A one-dimensional cluster ABC with contact forces

The real line holds one particle A of mass 4, one particle B of mass 1 and one particle C of mass 5. H = Σpᵢ²/2mᵢ + Σgᵢⱼδ(xᵢ − xⱼ) over three pairs (ħ = 1), where g(AB) = 0, g(AC) = −2 and g(BC) = −1. Is ABC stable, and where is the bottom E of its spectrum?

Decimal bounds, including those on the margin of stability, are rounded outwards (lower ones down, upper ones up). Percentages come from the printed bounds.

A pair of reduced mass μ has the cusp exp(−κ|x|), with κ = −μg: κ(AB) = 0 × 4/5 = 0, κ(AC) = 2 × 20/9 = 40/9 and κ(BC) = 1 × 5/6 = 5/6. So AC is bound at −½ × 40/9 × 2 = −40/9 and BC is bound at −½ × 5/6 × 1 = −5/12.

Hall–Post: the internal kinetic energy is the sum of the pairs' relative ones with weights (mᵢ + mⱼ)/10, and each weight divides that pair's energy. That gives E ≥ −(40/9)/(9/10) − (5/12)/(3/5) = −1825/324 ≥ −5.6328.

Barta: E is at least the least Hψ/ψ of any positive ψ. The product ψ of the three cusps cancels every δ, and decays in each gap at the rate a = Σκ of the pairs spanning it. With vᵢ = −∂ᵢ ln ψ/mᵢ, the three orderings up to reflection have
ordering | a | v | Hψ/ψ = −Σ½mv² | probability
ABC | 40/9, 95/18 | −10/9, −5/6, 19/18 | −200/81 − 25/72 − 1805/648 = −605/108 | 3/38
ACB | 40/9, 5/6 | −10/9, 13/18, 5/6 | −200/81 − 845/648 − 25/72 = −445/108 | 1/2
BAC | 5/6, 95/18 | −5/6, −10/9, 19/18 | −25/72 − 200/81 − 1805/648 = −605/108 | 8/19
The least value, in ABC and BAC, proves E ≥ −605/108 ≥ −5.6019. The probabilities go as 1/Πa, and averaging gives E ≤ −175/36 ≤ −4.8611.

The v need not be a gradient. Squaring ∂ᵢ + mᵢvᵢ proves E ≥ −max Σ½mv² whenever the separation speeds of two neighbours, before and after their exchange, add up to at least −2g: 0 for AB, 4 for AC and 2 for BC. The optimum rounds to this, with v reversed and negated in mirror images.
ordering | v | Σ½mv²
ABC | −1.03, −0.82, 0.99 | 4.90825
ACB | −1.21, 0.77, 0.96 | 4.87125
BAC | −0.82, −1.03, 0.99 | 4.90825
In ACB, for instance, AC has 1.98 + 2.02 = 4 with CAB and CB has 0.19 + 1.81 = 2 with ABC. Hence E ≥ −4.90825.

For an upper bound, let the rate in a gap depend freely on the two groups that it separates: a = 4.6 for A–BC, 0.89 for B–AC and 5.1 for C–AB.
ordering | probability | v | Σ½mv² | contacts Σga
ABC | 0.0840 | −1.15, −0.5, 1.02 | 5.371 | −5.1
ACB | 0.4816 | −1.15, 0.742, 0.89 | 4.417 | −9.2 − 0.89 = −10.09
BAC | 0.4344 | −0.89, −1.0525, 1.02 | 5.213 | −10.2
The unrounded entries give E ≤ −4.8754, and sums of 3, 8 and 24 such functions give −4.8788, −4.8821 and −4.8827 (0.50 s).

Against E ≤ −4.8827, relative gaps are 15% for Hall–Post, 15% for Barta and 0.18% for the unrounded v, whose bound is −4.8913 (9 ms). Uncertified, the optimum's multipliers (and the trial state) give probability 0.460 (0.471) to ACB, 0.450 (0.444) to BAC and 0.090 (0.085) to ABC, while ⟨δ⟩ is 0.74 (0.76) for AB, 4.45 (4.45) for AC and 0.89 (0.87) for BC.

Thresholds are −40/9 for B + AC, −5/12 for A + BC and 0 for C + AB. So ABC is stable, by at least 0.4382 and at most 0.4469, against B + AC.